Raising a lower bound a few operators at a time: 8 electrons in 7 orbitals of triplet methylketene with its C3–O bond stretched to 2.10 Å

Triplet methylketene (C₃H₄O, SMILES CC=C=O, with its heavy atoms numbered from the left), with its C3–O bond stretched from 1.21 to 2.10 Å. Its heavy atoms lie in the xy plane. Bond lengths in Å: C2–C3 1.40. We keep 8 electrons in 7 localized ROHF/cc-pVDZ orbitals of the triplet, and freeze the other 22. Filled in the mean field: 1 = s(O), 2 = πz(C2–C3–O), 3 = p(O). Half filled: 4 = pz(C2) + pz(C3) − pz(O), 5 = sp(C3) − p(O). Empty: 6 = σ*(C3–O), 7 = πz*(C2–C3).

Let a_p and b_p remove an up and a down electron from orbital p, and E_pq = a_p†a_q + b_p†b_q. Then H = Σ h_pq E_pq + ½ Σ (pq|rs) (E_pq E_rs − δ_qr E_ps) is defined by these rounded integrals, with h_pq = h_qp and (pq|rs) = (qp|rs) = (rs|pq). Any others are set to zero. That can drop small repulsion integrals, apart from their mean field, which we add to h. With that and the rounding, this H is only a model of the active space. Energies are in millihartree.
h11 = −4985, h22 = −3385, h33 = −4299, h44 = −2909, h55 = −2596, h66 = −3589, h77 = −1858, h13 = −6, h15 = −55, h16 = 105, h24 = 1096, h27 = 37, h35 = 132, h36 = −71, h47 = 347, h56 = −718
(11|11) = 803, (11|22) = 527, (11|33) = 762, (11|44) = 419, (11|55) = 317, (11|66) = 580, (11|77) = 206, (22|22) = 436, (22|33) = 495, (22|44) = 389, (22|55) = 331, (22|66) = 446, (22|77) = 304, (33|33) = 783, (33|44) = 397, (33|55) = 310, (33|66) = 549, (33|77) = 208, (44|44) = 379, (44|55) = 335, (44|66) = 392, (44|77) = 355, (55|55) = 494, (55|66) = 408, (55|77) = 395, (66|66) = 570, (66|77) = 326, (77|77) = 492
(12|12) = 89, (13|13) = 154, (14|14) = 63, (15|15) = 30, (16|16) = 93, (23|23) = 23, (24|24) = 197, (25|25) = 10, (26|26) = 18, (27|27) = 54, (34|34) = 16, (35|35) = 11, (36|36) = 26, (45|45) = 11, (46|46) = 14, (47|47) = 85, (56|56) = 97, (57|57) = 20, (67|67) = 12
(11|15) = 32, (11|24) = −277, (11|27) = 13, (11|35) = −38, (11|36) = 19, (11|47) = −60, (11|56) = 170, (22|15) = 3, (22|16) = −21, (22|24) = −122, (22|35) = −15, (22|36) = 7, (22|47) = −38, (22|56) = 62, (33|13) = 4, (33|15) = 18, (33|16) = −20, (33|24) = −249, (33|27) = 9, (33|35) = −39, (33|36) = 19, (33|47) = −57, (33|56) = 151, (44|16) = −17, (44|24) = −42, (44|27) = 5, (44|35) = −7, (44|36) = 3, (44|47) = −11, (44|56) = 21, (55|15) = −19, (55|16) = −21, (55|24) = 26, (55|27) = −61, (55|35) = 9, (55|36) = −6, (55|47) = −72, (55|56) = −55, (66|15) = −5, (66|16) = −36, (66|24) = −122, (66|27) = −33, (66|35) = −12, (66|36) = 7, (66|47) = −75, (66|56) = 65, (77|13) = −3, (77|15) = −19, (77|16) = −21, (77|24) = 118, (77|27) = −19, (77|35) = 12, (77|36) = −8, (77|56) = −71
(12|14) = −75, (12|17) = 11, (12|26) = −7, (12|46) = 6, (13|15) = −11, (13|16) = 6, (13|24) = −3, (13|36) = −12, (13|56) = 3, (14|17) = −9, (14|26) = 5, (14|46) = −5, (15|16) = 49, (15|24) = −17, (15|27) = 7, (15|35) = −4, (15|36) = 3, (15|47) = 3, (15|56) = 13, (16|27) = 6, (16|47) = 5, (23|34) = −19, (23|37) = 3, (24|27) = −12, (24|35) = 22, (24|36) = −11, (24|47) = 35, (24|56) = −107, (25|26) = 6, (25|45) = 3, (25|46) = −8, (25|57) = −9, (25|67) = 3, (26|45) = −7, (26|46) = −9, (26|67) = −4, (27|35) = −5, (27|36) = 3, (27|47) = 62, (27|56) = 24, (35|36) = 10, (35|56) = −17, (36|56) = 7, (45|46) = 4, (45|57) = −11, (46|67) = −8, (47|56) = 3

E₀ is the lowest energy of this finite-basis H for 8 electrons with total spin 1. ⟨H⟩ is linear in the moments γ_pq = ⟨E_pq⟩ and Γ(pq|rs) = ⟨E_pq E_rs⟩ − δ_qr γ_ps, the spin-free one- and two-electron reduced density matrices (RDMs). As H is real, we can take the state to be real, with γ_pq = γ_qp and Γ(pq|rs) = Γ(rs|pq) = Γ(qp|sr). Minimizing ⟨H⟩ over all values of the moments that meet a chosen set of necessary conditions is a semidefinite program, and gives a lower bound (the variational 2-RDM method, or bootstrap).

Our operators are the excitations E_pq, the triplet excitations M_pq = √6 b_p†a_q, the singlet pairs S_pq = b_q a_p + b_p a_q, the triplet pairs T_pq = √6 a_q a_p, the hole pairs S† and T†, and c_p = √2 a_p and c†. The square roots only clear fractions. Averaging a state over all directions of its spin leaves γ and Γ unchanged, so we always do so, for trial states too. Then γ and Γ determine the averages of our operators' products. Normal ordering gives
⟨E_pq†E_rs⟩ = δ_pr γ_qs + Γ(qp|rs)
⟨M_pq†M_rs⟩ = 3δ_pr γ_qs − Γ(qp|rs) − 2Γ(qs|rp)
⟨S_pq†S_rs⟩ = Γ(pr|qs) + Γ(ps|qr)
⟨T_pq†T_rs⟩ = Γ(pr|qs) − Γ(ps|qr)
For holes, add 2δ_pq w_rs + 2δ_rs w_pq − δ_ps w_rq − δ_rq w_ps to each Γ(pq|rs), where w = δ − γ.

The N-representability conditions that we impose are:
- Sum rules, two for the number of electrons and one for the total spin: Σ γ_pp = 8, Σ_r Γ(pq|rr) = 7γ_pq and Σ Γ(pq|qp) = −20.
- Box bounds: 0 ≤ γ_pp ≤ 2, 0 ≤ Γ(pp|qq) ≤ 4, and any other γ is within ±1 and Γ within ±2.
- ⟨A†A⟩ ≥ 0 for each single operator A above.
- The square O†O has ⟨O†O⟩ ≥ 0 for every real combination O of the operators in a chosen basis, so that their moment matrix ⟨A†B⟩ is positive semidefinite. It has a block for each type of operator, and the constant 1 counts as type E. Complete blocks give the P (S, T), Q (S†, T†) and G (E, M) conditions.

This H is small enough to diagonalize, so we do that first. To make a trial state, we take the main kets of the exact lowest state, and optimize and round their amplitudes. This trial state, which we don't normalize, gives an upper bound. In its kets, pq creates the singlet pair a_p†b_q† + a_q†b_p†, pp creates a_p†b_p†, and a lone p creates a_p†.
ψ = 50|11 22 33 4 5⟩ − 43|11 33 44 2 5⟩ − 43|11 33 44 2 6⟩ + 37|11 22 33 4 6⟩ + 11|11 33 77 2 5⟩ + 9|11 33 77 2 6⟩ − 8|11 33 77 4 5⟩ − 7|11 33 77 4 6⟩ + 6|11 22 55 3 4⟩ + 6|11 22 56 3 4⟩ + 5|11 33 47 2 6⟩ + 5|11 44 66 2 3⟩ + 3|11 22 33 6 7⟩ + 3|11 22 66 3 4⟩ − 3|11 33 45 2 7⟩ + 3|11 33 47 2 5⟩ + 3|11 44 56 2 3⟩ + 2|11 22 33 5 7⟩ + 2|11 26 33 4 7⟩ − 2|11 33 44 5 7⟩ − 2|11 33 44 6 7⟩ + 2|11 33 55 2 6⟩ − |11 56 77 2 3⟩ − |11 56 77 3 4⟩ − |11 66 77 2 3⟩ − |22 33 66 4 5⟩
Its energy is U ≈ −18022.643, and its correlation energy, counted from the determinant of its most occupied natural orbitals, is 32. The orbitals hold 2.00, 1.47, 1.98, 1.43, 0.58, 0.44 and 0.09 electrons, each rounded separately. By the gap we mean U minus the lower bound, and by a gain or loss a rise or fall of the lower bound. We also solve with complete blocks beforehand, and use that bound and E₀ to judge our progress and decide when to stop.

We start with the operators that come nearest to annihilating ψ, those whose ⟨A†A⟩ in ψ is under 0.5 times its average over all states with this number and spin:
Block E: E12, E13, E14, E15, E16, E17, E25, E26, E27, E31, E32, E34, E35, E36, E37, E45, E46, E47, E55, E57, E66, E67, E77
Block M: M11, M12, M13, M14, M15, M16, M17, M25, M26, M27, M31, M32, M33, M34, M35, M36, M37, M45, M46, M47, M57, M67, M77
Block S: S17, S26, S27, S37, S45, S46, S47, S55, S56, S57, S66, S67, S77
Block S†: all but S25†, S26†, S27†, S45†, S46†, S47†, S55†, S56†, S57†, S66†, S67† and S77†
Block T: T17, T27, T37, T47, T56, T57, T67
Block T†: all but T25†, T26†, T27†, T45†, T46†, T47†, T56†, T57† and T67†
Block c: c6, c7
Block c†: c1†, c3†
The bound is then −23916.

At each step we look for single operators or small groups that would rule out the current minimizer, and shortlist them, mainly by cheap estimates that use ψ. We try each candidate by solving again, and keep the one that raises the bound most per operator. Those that we show or work through are picked afterwards: the winner, and a sample that favours large gains and violations. Choices are made before rounding, and ties or very near ties are broken arbitrarily. Gains, losses and computed bounds follow from the rounded gaps, so a very small gain or loss shows as zero. Moments, matrix entries, weights and other diagnostics are each rounded from unrounded values, so they can disagree in the last digits, or show as zero when small. Numbers are computed in floating point unless they are called proved. Proved bounds are rounded outwards, and the windows between them come from the printed numbers, as do percentages. By the minimizer we mean the optimal moments, taken near their analytic centre if they aren't unique.

In tables, O combines the new operators, and perhaps some already in the basis, so that its square has a negative average at the minimizer.

Steps 1 to 14, showing only what we keep:
step | gap | add | O | ⟨O†O⟩ | in ψ | gain
1 | 5893 | E42 | E42 + 0.9 E47 | −4.5 | 0.41 | 901
2 | 4992 | E56 | E15 + E56 | −4.0 | 0.45 | 906
3 | 4086 | E24 | E15 − E24 | −3.8 | 0.48 | 887
4 | 3199 | E72 | E72 + 0.8 E15 + 0.8 E16 | −5.6 | 1.4 | 604
5 | 2595 | E33 | E33 + 0.9 E15 + 0.7 E47 | −5.0 | 3.7 | 499
6 | 2096 | E44 | E44 + 0.8 E47 − 0.7 E15 + 0.6 E72 | −6.8 | 2.3 | 478
7 | 1618 | S56† | S56† + 0.7 S11† + 0.7 S22† | −11 | 1.0 | 414
8 | 1204 | S66† | S66† + 0.8 S11† + 0.8 S33† | −11 | 2.2 | 363
9 | 841 | E74 | E74 + 0.9 E15 + 0.9 E16 | −5.9 | 1.4 | 229
10 | 612 | S55† | S55† + 0.7 S11† − 0.7 S13† | −11 | 1.7 | 185
11 | 427 | E21 | E17 + 0.9 E21 | −3.3 | 0.43 | 95
12 | 332 | E65 | E35 − 0.8 E65 + 0.7 E44 | −1.8 | 0.79 | 96
13 | 236.4 | E41 | E41 − 0.8 E17 − 0.8 E46 | −5.7 | 0.58 | 73.0
14 | 163.4 | M52 | M57 + 0.8 M52 | −3.7 | 2.0 | 46.3

The dual solution is a certificate: it writes ⟨H⟩ as the bound plus nonnegative terms, such as weighted squares. A term's slack is its value in ψ, so the slacks add up to the gap and show where the bound, or ψ, falls short. In a tight certificate, an operator's square can therefore have a large weight only if the operator nearly annihilates ψ. A certificate's split into squares isn't unique, so squares that we quote in different places can come from different splits. If a square averages to −v at the minimizer, forcing it up to zero should raise the bound by about kv²/2, where k is its stiffness. A new operator often gains more than that, since it allows other squares too. One extra solve gives the stiffness of every square: 1/k = gᵀ(∇²Φ)⁻¹g, where g is the gradient of that average with respect to the independent moments, and Φ = −μ Σ log det is the interior-point solver's barrier, summed over the blocks and scalar inequalities, at the central path's point with μ = gap/200.

Step 15. The gap is 117.1. We try 24 candidates, and show 9.
(a) The minimizer has Γ(23|73) = −2 (0.00 in ψ; coefficient 6 in ⟨H⟩, counting every term with this moment), Γ(33|33) = 0.16 (1.96 in ψ), Γ(22|77) = 0.22 and Γ(27|72) = 0.10. For O = S27 + S33,
⟨O†O⟩ = [Γ(22|77) + Γ(27|72)] + 2Γ(33|33) + 4Γ(23|73) = 0.32 + 0.32 − 8.00 = −7.36, against 4.0 in ψ.
Adding S33 would give the enlarged matrix the lowest eigenvalue −3.7, whose eigenvector's square has stiffness 11, which suggests a gain of 75. It gains 11.0.
(b) The minimizer has γ22 = 1.56, γ33 = 1.08 and γ77 = 0.20. For O = S33† + 0.9 S27†,
⟨O†O⟩ = [4 − 4γ33 + 2Γ(33|33)] + 0.81[2 − γ22 − γ77 + Γ(22|77) + Γ(27|72)] + 3.6Γ(23|73) = 0.00 + 0.45 − 7.20 = −6.75, against 0.38 in ψ.
Adding S27† would give eigenvalue −4.6 and stiffness 6.7, so we expect 71. It gains 21.4.
(c) The minimizer has Γ(22|33) = 1.74, Γ(23|32) = −1.08, Γ(33|77) = 0.26 and Γ(37|73) = −0.11. For O = M37 − 0.9 M23,
⟨O†O⟩ = [3γ77 − 2Γ(33|77) − Γ(37|73)] + 0.81[3γ33 − 2Γ(22|33) − Γ(23|32)] + 5.4Γ(23|73) = 0.19 + 0.68 − 10.80 = −9.93, against 1.3 in ψ.
Adding M23 would give eigenvalue −5.6 and stiffness 4.8, so we expect 75. It gains 11.9.
Gains from other candidates: E23 → 12.7; E53 → 16.0; E63 → 14.1; M22 → 7.1; M51 → 8.3; S25 → 3.3.
We keep S27†, which puts a singlet pair into πz(C2–C3–O) and πz*(C2–C3). The new certificate has S27† in the square of S11† + 0.6 S44† + 0.58 S16† + 0.26 S33† + 0.2 S27† + …, with weight 29, and its cross terms with S27† supply all of the coefficient 6 of Γ(23|73) in ⟨H⟩.

Step 16. The gap is 95.7. We try 28 candidates, and show 9.
The minimizer has Γ(23|52) = −1.52 (−0.06 in ψ; coefficient 0 in ⟨H⟩), γ22 = 1.56, γ55 = 1.13, Γ(22|22) = 1.20, Γ(22|35) = 0.87, Γ(33|55) = 1.18 and Γ(35|53) = −0.09. For O = M22 − M35,
⟨O†O⟩ = [3γ22 − 3Γ(22|22)] + [3γ55 − 2Γ(33|55) − Γ(35|53)] + 2[Γ(22|35) + 2Γ(23|52)] = 1.08 + 1.12 − 4.34 = −2.14, against 1.6 in ψ.
Adding M22 would give eigenvalue −1.5 and stiffness 0.23, so we expect 0.3. It gains 0.5. The new minimizer satisfies this square mainly by moving Γ(23|52) from −1.52 to −0.71.
Other candidates:
add | lowest eigenvector of the enlarged matrix | eigenvalue −v | eigenvector's square in ψ | k | kv²/2 | gain
E11 | 0.5 E11 + 0.4 E36 − 0.4 E55 + 0.3 E47 + … | −0.20 | 0.067 | 150 | 3.0 | 5.3
E52 | 0.7 E52 + 0.5 E32 − 0.4 E57 − 0.3 E46 + … | −2.0 | 0.42 | 2.4 | 4.8 | 12.6
E53 | 0.7 E16 − 0.6 E53 + 0.1 E56 − 0.1 E66 + … | −1.6 | 0.53 | 39 | 50 | 16.2
E63 | 0.7 E15 + 0.7 E63 − 0.08 E55 − 0.06 E65 + … | −1.7 | 0.64 | 37 | 53 | 14.4
M55 | 0.7 M27 + 0.6 M55 + 0.2 M36 − 0.2 M35 + … | −1.9 | 0.64 | 7.6 | 14 | 14.3
S77† | 0.6 S24† + 0.4 S44† + 0.4 S22† + 0.3 S77† + … | −0.38 | 0.19 | 58 | 4.2 | 10.6
T13 | 0.8 T56 + 0.5 T13 + … | −2.6 | 1.8 | 11 | 37 | 11.3
T56† | 0.7 T56† + 0.7 T13† − 0.2 T24† + 0.1 T36† + … | −4.1 | 1.3 | 5.7 | 48 | 13.2
We keep E53, which moves an electron from p(O) to sp(C3) − p(O).

Step 17. The gap is 79.5. We try 27 candidates, and show 10.
Slack in each block or other part of the certificate, leaving out any that rounds to zero: box bounds 1, single operators 2, E 44, M 15, S 6, S† 12.
Terms with most slack, taking at most one from each block: the square of E77 + 0.73 E47 + 0.7 E24 + 0.68 E27 + … with weight 61 has 16; the square of M57 + 0.42 M52 + 0.24 M67 + 0.19 M14 + … with weight 22 has 13.
(a) The minimizer has Γ(25|57) = 1.24 (0.03 in ψ; coefficient −18 in ⟨H⟩), γ55 = 1.03, γ77 = 0.17, Γ(22|77) = 0.22, Γ(27|55) = 0.03, Γ(27|72) = 0.05 and Γ(55|55) = 0.43. For O = M27 + 0.7 M55,
⟨O†O⟩ = [3γ77 − 2Γ(22|77) − Γ(27|72)] + 0.49[3γ55 − 3Γ(55|55)] − 1.4[2Γ(25|57) + Γ(27|55)] = 0.02 + 0.88 − 3.51 = −2.61, against 1.0 in ψ.
Adding M55 would give eigenvalue −2.0 and stiffness 6.7, so we expect 13. It gains 13.0.
(b) The minimizer has Γ(22|55) = 1.60, Γ(25|52) = −1.02, Γ(55|77) = 0.06 and Γ(57|75) = −0.05. For O = S57 − 0.8 S25,
⟨O†O⟩ = [Γ(55|77) + Γ(57|75)] + 0.64[Γ(22|55) + Γ(25|52)] − 1.6[Γ(25|57) + Γ(27|55)] = 0.01 + 0.37 − 2.03 = −1.65, against 0.22 in ψ.
Adding S25 would give eigenvalue −1.1 and stiffness 21, so we expect 13. It gains 14.1.
Gains from other candidates: E23 → 1.8; E52 → 12.7; E75 → 11.3; M22 → 1.5; S24 → 3.4; S47† → 3.4; S77† → 10.3; T24 → 5.2.
We keep S25, which takes a singlet pair from πz(C2–C3–O) and sp(C3) − p(O). The operator S25 − 1.2 S26 takes an electron from the combination of orbitals φ5 − 1.2φ6 (where φ_p is orbital p), which holds only 0.010 electrons. So its square averages to only 0.010 in ψ, against 0.33 for S25 alone. The new certificate has S25 in the square of S57 − 0.74 S25 + 0.54 S26 − 0.4 S45 + …, with weight 11, and its cross terms with S25 supply −17 of the coefficient −18 of Γ(25|57) in ⟨H⟩.

Step 18. The gap is 65.4. We try 25 candidates, and show 11.
(a) The minimizer has Γ(25|46) = 1.20 (0.01 in ψ; coefficient −16 in ⟨H⟩) and Γ(26|45) = −1.02 (0.00 in ψ; coefficient −14 in ⟨H⟩). For A = T24† and B = T56†,
⟨A†A⟩ = 6 − 3γ22 − 3γ44 + Γ(22|44) − Γ(24|42) = 0.31
⟨A†B⟩ = Γ(25|46) − Γ(26|45) = 2.23, ⟨B†B⟩ = 6 − 3γ55 − 3γ66 + Γ(55|66) − Γ(56|65) = 0.74
So O = A − 0.9B has ⟨O†O⟩ = −3.1, against 2.5 in ψ.
Adding T56† would give eigenvalue −2.0 and stiffness 1.1, so we expect 2.2. It gains 3.0.
(b) The minimizer has Γ(33|33) = 0.78 (1.96 in ψ) and γ36 = 0.24 (0.10 in ψ; coefficient −142 in ⟨H⟩). For A = E36, B = E33 and C = E22,
⟨A†A⟩ = γ66 + Γ(36|63) = 0.167
⟨A†B⟩ = γ36 + Γ(33|36) = 0.481, ⟨B†B⟩ = γ33 + Γ(33|33) = 2.17
⟨A†C⟩ = Γ(22|36) = 0.08, ⟨B†C⟩ = Γ(22|33) = 2.00, ⟨C†C⟩ = γ22 + Γ(22|22) = 2.70
So O = A − 0.5B + 0.4C has ⟨O†O⟩ = −0.076, against 0.15 in ψ.
Adding E22 would give eigenvalue −0.42 and stiffness 17, so we expect 1.5. It gains 4.6.
(c) The minimizer has Γ(44|44) = 0.53 (0.92 in ψ), Γ(24|24) = −0.124 (0.00 in ψ; coefficient 197 in ⟨H⟩), γ22 = 1.49, γ44 = 1.221, γ77 = 0.15, Γ(22|22) = 1.20, Γ(27|27) = −0.37, Γ(47|47) = −0.33 and Γ(77|77) = 0.03. For O = S44† + 0.7 S22† + 0.3 S77†,
⟨O†O⟩ = [4 − 4γ44 + 2Γ(44|44)] + 0.49[4 − 4γ22 + 2Γ(22|22)] + 0.09[4 − 4γ77 + 2Γ(77|77)] + 2.8Γ(24|24) + 1.2Γ(47|47) + 0.84Γ(27|27) = 0.18 + 0.22 + 0.31 − 0.35 − 0.40 − 0.31 = −0.35, against 0.078 in ψ.
Adding S77† would give eigenvalue −0.33 and stiffness 40, so we expect 2.2. It gains 8.7.
Gains from other candidates: the constant → 4.6; E11 → 4.4; E52 → 2.1; E54 → 2.0; E64 → 2.5; E75 → 1.3; M22 → 1.5; M65 → 2.3.
We keep S77†, which puts a singlet pair into πz*(C2–C3). The new certificate has S77† in the square of S24† + 0.72 S44† + 0.42 S22† + 0.29 S77† + …, with weight 23, and its cross terms with S77† supply 19 of the coefficient 85 of Γ(47|47) in ⟨H⟩.

Step 19. The gap is 56.7. We try 25 candidates, and show 8.
Terms with most slack: the square of E77 − 0.9 E56 + 0.86 E24 + 0.86 E55 + … with weight 91 has 10; the square of S24† + 0.83 S55† − 0.49 S16† + 0.46 S36† + … with weight 11 has 8.
The minimizer has Γ(25|46) = 1.24 (0.01 in ψ; coefficient −16 in ⟨H⟩) and Γ(26|45) = −1.06 (0.00 in ψ; coefficient −14 in ⟨H⟩). For A = T24† and B = T56†,
⟨A†A⟩ = 6 − 3γ22 − 3γ44 + Γ(22|44) − Γ(24|42) = 0.39
⟨A†B⟩ = Γ(25|46) − Γ(26|45) = 2.29, ⟨B†B⟩ = 6 − 3γ55 − 3γ66 + Γ(55|66) − Γ(56|65) = 0.74
So O = A − 0.9B has ⟨O†O⟩ = −3.1, against 2.5 in ψ.
Adding T56† would give eigenvalue −2.1 and stiffness 1.0, so we expect 2.2. It gains 2.8.
Other candidates:
add | eigenvector | −v | in ψ | k | kv²/2 | gain
1 | 0.3 E55 − 0.3 E36 − 0.3 E27 − 0.6 + … | −0.070 | 0.022 | 880 | 2.2 | 3.8
E11 | 0.5 E11 − 0.4 E55 + 0.3 E27 + 0.3 E36 + … | −0.11 | 0.031 | 310 | 1.9 | 3.7
E22 | 0.5 E22 + 0.4 E36 − 0.4 E55 + 0.3 E27 + … | −0.32 | 0.12 | 20 | 1.0 | 3.8
M22 | 0.7 M35 − 0.7 M22 − 0.2 M36 + 0.2 M27 + … | −1.8 | 0.69 | 0.16 | 0.3 | 0.8
S22 | 0.8 S77 + 0.4 S27 − 0.3 S47 + 0.3 S22 + … | −0.13 | 0.086 | 49 | 0.4 | 0.7
S24 | 0.8 S77 + 0.5 S24 + 0.3 S55 + 0.2 S27 + … | −0.25 | 0.020 | 62 | 1.9 | 2.4
S47† | 0.4 S47† + 0.4 S24† + 0.4 S35† − 0.4 S56† + … | −0.16 | 0.020 | 29 | 0.4 | 2.4
We keep the constant.

Step 20. The gap is 52.9. We try 24 candidates, and show 12.
Slack by part: single operators 7, E 27, M 3, S 6, S† 9, T 1.
(a) The minimizer has Γ(25|46) = 1.34 (0.01 in ψ; coefficient −16 in ⟨H⟩), Γ(26|45) = −1.11 (0.00 in ψ; coefficient −14 in ⟨H⟩), Γ(56|65) = 0.53 (0.01 in ψ; coefficient 97 in ⟨H⟩), Γ(22|44) = 1.85, Γ(24|42) = −0.92 and Γ(55|66) = 0.53. For O = T56 − 0.6 T24,
⟨O†O⟩ = [Γ(55|66) − Γ(56|65)] + 0.36[Γ(22|44) − Γ(24|42)] − 1.2[Γ(25|46) − Γ(26|45)] = 0.00 + 1.00 − 2.94 = −1.94, against 1.0 in ψ.
Adding T24 would give eigenvalue −1.4 and stiffness 1.1, so we expect 1.1. It gains 1.5.
(b) The minimizer has Γ(25|46) = 1.34 (0.01 in ψ; coefficient −16 in ⟨H⟩) and Γ(26|45) = −1.11 (0.00 in ψ; coefficient −14 in ⟨H⟩). For A = T24† and B = T56†,
⟨A†A⟩ = 6 − 3γ22 − 3γ44 + Γ(22|44) − Γ(24|42) = 0.27
⟨A†B⟩ = Γ(25|46) − Γ(26|45) = 2.46, ⟨B†B⟩ = 6 − 3γ55 − 3γ66 + Γ(55|66) − Γ(56|65) = 0.96
So O = A − 0.9B has ⟨O†O⟩ = −3.4, against 2.5 in ψ.
Adding T56† would give eigenvalue −2.2 and stiffness 1.0, so we expect 2.4. It gains 2.6.
Gains from other candidates: E52 → 2.1; E54 → 1.9; E64 → 2.3; E76 → 1.0; M22 → 0.7; M55 → 1.1; S22 → 1.1; S24 → 2.4; S44 → 0.9; S47† → 2.4.
We keep T56†, which puts a triplet pair into sp(C3) − p(O) and σ*(C3–O).

Step 21. The gap is 50.3. We try 29 candidates, and show 12.
(a) The minimizer has Γ(77|77) = 0.02 (0.08 in ψ), Γ(27|47) = −0.24 (−0.19 in ψ; coefficient 124 in ⟨H⟩), Γ(22|44) = 1.96 and Γ(24|42) = −0.98. For O = S77 + 0.4 S24,
⟨O†O⟩ = 2Γ(77|77) + 0.16[Γ(22|44) + Γ(24|42)] + 1.6Γ(27|47) = 0.040 + 0.157 − 0.384 = −0.187, against 0.006 in ψ.
Adding S24 would give eigenvalue −0.23 and stiffness 55, so we expect 1.5. It gains 2.1.
(b) The minimizer has γ24 = 0.21 (0.44 in ψ; coefficient 2192 in ⟨H⟩) and γ22 = 1.62 (1.47 in ψ). For A = S24†, B = S22† and C = S47†,
⟨A†A⟩ = 2 − γ22 − γ44 + Γ(22|44) + Γ(24|42) = 0.09
⟨A†B⟩ = −2γ24 + 2Γ(22|24) = 0.11, ⟨B†B⟩ = 4 − 4γ22 + 2Γ(22|22) = 0.30
⟨A†C⟩ = −γ27 + Γ(24|47) + Γ(27|44) = −0.20, ⟨B†C⟩ = 2Γ(24|27) = 0.34, ⟨C†C⟩ = 2 − γ44 − γ77 + Γ(44|77) + Γ(47|74) = 0.71
So O = A − 0.7B + 0.6C has ⟨O†O⟩ = −0.19, against 0.16 in ψ.
Adding S47† would give eigenvalue −0.17 and stiffness 31, so we expect 0.4. It gains 2.0.
Gains from other candidates: E43 → 0.0; E54 → 0.5; E63 → 0.8; E64 → 0.9; E75 → 1.0; M22 → 0.5; M65 → 1.1; S22 → 1.3; S25† → 0.5; T46† → 1.2.
We keep S24. To see why S77 and S24 go together, note that S77|11 33 77 2 5⟩ = −2 S24|11 22 33 4 5⟩. These kets have amplitudes 11 and 50 in ψ, so they cancel in S77 + 0.44 S24. Its square averages to 0.0072 in ψ, against 0.16 for S77 alone. The new certificate has S24 in the square of S77 + 0.33 S24 + 0.28 S55 + 0.2 S47 + …, with weight 16, and its cross terms with S24 supply 21 of the coefficient 124 of Γ(27|47) in ⟨H⟩.

Step 22. The gap is 48.2. We try 30 candidates, and show 9.
(a) The minimizer has Γ(56|65) = 0.5 (0.01 in ψ; coefficient 97 in ⟨H⟩) and Γ(35|56) = 0.38 (0.05 in ψ; coefficient −34 in ⟨H⟩). For A = M55, B = M66 and C = M36,
⟨A†A⟩ = 3γ55 − 3Γ(55|55) = 1.94
⟨A†B⟩ = −Γ(55|66) − 2Γ(56|65) = −1.50, ⟨B†B⟩ = 3γ66 − 3Γ(66|66) = 1.27
⟨A†C⟩ = −2Γ(35|56) − Γ(36|55) = −0.96, ⟨B†C⟩ = −3Γ(36|66) = −0.06, ⟨C†C⟩ = 3γ66 − 2Γ(33|66) − Γ(36|63) = 0.85
So O = A + B + 0.9C has ⟨O†O⟩ = −0.94, against 2.4 in ψ.
Adding M55 and M66 would give eigenvalue −0.61 and stiffness 17, so we expect 3.2. They gain 3.2, and separately they gain 0.7 and 0.4.
(b) The minimizer has Γ(47|47) = −0.31 (−0.21 in ψ; coefficient 85 in ⟨H⟩), Γ(77|77) = 0.04 (0.08 in ψ) and Γ(44|44) = 0.73 (0.92 in ψ). For O = S77 + 0.4 S44,
⟨O†O⟩ = 2Γ(77|77) + 0.32Γ(44|44) + 1.6Γ(47|47) = 0.080 + 0.234 − 0.496 = −0.182, against 0.11 in ψ.
Adding S44 would give eigenvalue −0.19 and stiffness 79, so we expect 1.4. It gains 3.1.
(c) The minimizer has Γ(33|44) = 1.65 (2.84 in ψ) and γ55 = 1.04 (0.58 in ψ). For A = S25† and B = S34†,
⟨A†A⟩ = 2 − γ22 − γ55 + Γ(22|55) + Γ(25|52) = 0
⟨A†B⟩ = Γ(23|54) + Γ(24|53) = 0.28, ⟨B†B⟩ = 2 − γ33 − γ44 + Γ(33|44) + Γ(34|43) = 0.00
So O = A − B has ⟨O†O⟩ = −0.56, against 0.27 in ψ.
Adding S25† would give eigenvalue −0.31 and stiffness 0.15, so we expect less than 0.1. It gains 0.4.
Gains from other candidates: E54 and E64 → 5.8; S22 and S44 → 5.2; S25† and S26† → 5.7; S45† → 0.3; S47† → 2.1; T35 and T36 → 1.4.
We keep S44. Note that S77|11 33 77 2 5⟩ = S44|11 33 44 2 5⟩. These kets have amplitudes 11 and −43 in ψ, so they cancel in S77 + 0.26 S44. Its square averages to 0.059 in ψ, against 0.16 for S77 alone. The new certificate has S44 in the square of S77 + 0.6 S47 + 0.3 S24 + 0.23 S44 + …, with weight 32, and its cross terms with S44 supply 29 of the coefficient 85 of Γ(47|47) in ⟨H⟩.

Step 23. The gap is 45.1. We try 30 candidates, and show 9.
(a) The minimizer has γ24 = 0.24 (0.44 in ψ; coefficient 2192 in ⟨H⟩) and γ22 = 1.59 (1.47 in ψ). For A = S24†, B = S11†, C = S22† and D = S47†,
⟨A†A⟩ = 2 − γ22 − γ44 + Γ(22|44) + Γ(24|42) = 0.031
⟨A†B⟩ = 2Γ(12|14) = −0.008, ⟨B†B⟩ = 4 − 4γ11 + 2Γ(11|11) = 0.006
⟨A†C⟩ = −2γ24 + 2Γ(22|24) = 0.069, ⟨B†C⟩ = 2Γ(12|12) = 0.003, ⟨C†C⟩ = 4 − 4γ22 + 2Γ(22|22) = 0.34
⟨A†D⟩ = −γ27 + Γ(24|47) + Γ(27|44) = −0.123, ⟨B†D⟩ = 2Γ(14|17) = 0.117, ⟨C†D⟩ = 2Γ(24|27) = 0.18, ⟨D†D⟩ = 2 − γ44 − γ77 + Γ(44|77) + Γ(47|74) = 0.65
So O = A − 0.9B − 0.4C + 0.4D has ⟨O†O⟩ = −0.085, against 0.061 in ψ.
Adding S47† would give eigenvalue −0.10 and stiffness 77, so we expect 0.4. It gains 2.1.
(b) The minimizer has γ56 = 0.73 (0.50 in ψ; coefficient −1436 in ⟨H⟩). For A = M35, B = M36 and C = M66,
⟨A†A⟩ = 3γ55 − 2Γ(33|55) − Γ(35|53) = 0.94
⟨A†B⟩ = 3γ56 − 2Γ(33|56) − Γ(35|63) = 0.884, ⟨B†B⟩ = 3γ66 − 2Γ(33|66) − Γ(36|63) = 0.85
⟨A†C⟩ = −Γ(35|66) − 2Γ(36|65) = −0.45, ⟨B†C⟩ = −3Γ(36|66) = −0.07, ⟨C†C⟩ = 3γ66 − 3Γ(66|66) = 1.25
So O = A − B + 0.3C has ⟨O†O⟩ = −0.094, against 0.12 in ψ.
Adding M66 would give eigenvalue −0.083 and stiffness 50, so we expect 0.2. It gains 0.5.
Gains from other candidates: E52 → 0.5; E76 → 1.3; M22 → 0.6; M56 → 1.3; S22 → 2.1; S25† → 0.5; T25 and T26 → 0.6.
We keep S47†. The operator S47† + S27† puts an electron into the combination of orbitals φ4 + φ2, which already holds 1.90 electrons. So its square averages to only 0.067 in ψ, against 0.51 for S47† alone. The new certificate has S47† in the square of S24† − 0.49 S11† + 0.43 S44† + 0.3 S47† + 0.24 S27† + …, with weight 32, and its cross terms with S47† supply 19 of the coefficient 70 of Γ(24|47) in ⟨H⟩.

Step 24. The gap is 43.0. We try 30 candidates, and show 13.
(a) The minimizer has γ56 = 0.72 (0.50 in ψ; coefficient −1436 in ⟨H⟩) and Γ(22|55) = 1.52 (0.90 in ψ). For A = M25, B = M26 and C = M62,
⟨A†A⟩ = 3γ55 − 2Γ(22|55) − Γ(25|52) = 0.862
⟨A†B⟩ = 3γ56 − 2Γ(22|56) − Γ(25|62) = 0.801, ⟨B†B⟩ = 3γ66 − 2Γ(22|66) − Γ(26|62) = 0.862
⟨A†C⟩ = −3Γ(25|26) = −0.27, ⟨B†C⟩ = −3Γ(26|26) = 0.61, ⟨C†C⟩ = 3γ22 − 2Γ(22|66) − Γ(26|62) = 3.84
So O = A − B + 0.2C has ⟨O†O⟩ = −0.076, against 0.16 in ψ.
Adding M62 would give eigenvalue −0.17 and stiffness 3.5, so we expect 0.1. It gains 0.5.
(b) The minimizer has Γ(27|27) = −0.33 (−0.16 in ψ; coefficient 54 in ⟨H⟩), Γ(22|22) = 1.35, Γ(24|24) = −0.04, Γ(44|44) = 0.73, Γ(47|47) = −0.19 and Γ(77|77) = 0.075. For O = S77 + 0.3 S44 + 0.2 S22,
⟨O†O⟩ = 2Γ(77|77) + 0.18Γ(44|44) + 0.08Γ(22|22) + 1.2Γ(47|47) + 0.8Γ(27|27) + 0.24Γ(24|24) = 0.150 + 0.131 + 0.108 − 0.228 − 0.264 − 0.010 = −0.113, against 0.012 in ψ.
Adding S22 would give eigenvalue −0.16 and stiffness 70, so we expect 0.9. It gains 2.4.
(c) The minimizer has Γ(45|67) = 0.251 (0.05 in ψ; coefficient 0 in ⟨H⟩), Γ(55|66) = 0.48 (0.01 in ψ), Γ(56|65) = 0.48 (0.01 in ψ; coefficient 97 in ⟨H⟩), γ66 = 0.60, γ77 = 0.112, Γ(44|77) = 0.07, Γ(47|65) = −0.09 and Γ(47|74) = −0.01. For O = M47 + 0.8 M56,
⟨O†O⟩ = [3γ77 − 2Γ(44|77) − Γ(47|74)] + 0.64[3γ66 − 2Γ(55|66) − Γ(56|65)] − 1.6[2Γ(45|67) + Γ(47|65)] = 0.21 + 0.23 − 0.66 = −0.22, against 0.92 in ψ.
Adding M56 would give eigenvalue −0.25 and stiffness 29, so we expect 0.9. It gains 1.1.
Gains from other candidates: E52 → 0.5; E62 → 0.5; E76 → 1.2; M22 → 0.5; M65 → 1.2; S25† → 0.5; T23, T45 and T46 → 1.0; T36 → 0.5; T45 and T46 → 1.0; T46† → 1.3.
We keep S22, which takes a singlet pair from πz(C2–C3–O).

Steps 25 to 27, showing only what we keep:
step | gap | add | O | ⟨O†O⟩ | in ψ | gain
25 | 40.6 | S25†, S26† | S25† + S26† | −0.84 | 0.040 | 6.4
26 | 34.2 | S46† | S25† − S46† + 0.9 S23† | −0.49 | 0.11 | 2.4
27 | 31.8 | S45† | S45† + 0.6 S46† | −0.38 | 0.068 | 3.8

With 28 operators added, the bound is −18050.62 and the gap is 27.98. We stop here to keep the program small.

To judge what completing one block would gain, we can add up kv²/2 over the negative eigenvectors that it would have at the last minimizer:
block | lowest eigenvalue | Σ kv²/2 | gain
E | −0.29 | 0.50 | 6.48
M | −0.51 | 0.44 | 8.07
S | −0.094 | 0.03 | 0.66
S† | −0.26 | 0.03 | 2.61
T | −0.17 | 0.88 | 2.12
T† | −0.091 | 0.03 | 0.46
Completing every block, which gives all of P, Q and G, would leave a gap of 16.04. Adding the T1 and T2 conditions as well, ⟨O†O + OO†⟩ ≥ 0 for every cubic O, would leave 5.50.

To see which of the first 18 choices still matter, we take each out of the final basis in turn:
operators | gain when added | loss if removed now
E42 | 901 | 259.1
E56 | 906 | 192.4
E24 | 887 | 339
E72 | 604 | 58.5
E33 | 499 | 183.4
E44 | 478 | 74.5
S56† | 414 | 214.9
S66† | 363 | 249.4
E74 | 229 | 33.3
S55† | 185 | 69.6
E21 | 95 | 0.06
E65 | 96 | 46.0
E41 | 73.0 | 0.00
M52 | 46.3 | 0.13
S27† | 21.4 | 13.2
E53 | 16.2 | 5.3
S25 | 14.1 | 13.9
S77† | 8.7 | 2.5

The sum-of-squares certificate for the conditions that we chose, rounded to rational numbers and verified in exact arithmetic, proves E₀ ≥ −18050.62. These are some of its main squares:
weight | operator | slack
186 | S11† + 0.2 S33† − 0.2 S24† − 0.17 S15† + … | 1.7
103 | E77 + 0.9 E24 − 0.9 E56 + 0.83 E55 + … | 9.4
67 | S47 + 0.65 S27 + 0.52 S77 + 0.21 S24 + … | 0.2
48 | S77 + 0.23 S24 + 0.16 S44 + 0.16 S55 + … | 0.4
38 | E47 + 0.72 E27 + 0.22 E74 + 0.2 E13 + … | 0.3
19 | S15† + 0.54 S56† + 0.4 S55† + 0.39 S36† + … | 0.5
Since S11† puts an electron into the nearly full s(O), it nearly annihilates ψ, and its square averages to only 0.0005 there.

With the trial state, we have proved −18050.62 ≤ E₀ ≤ −18022.64, a window of 27.98, or 87% of ψ's correlation energy. Our earlier diagonalization gave E₀ ≈ −18024.87, so the lower bound is off by 25.75 and the upper by 2.23.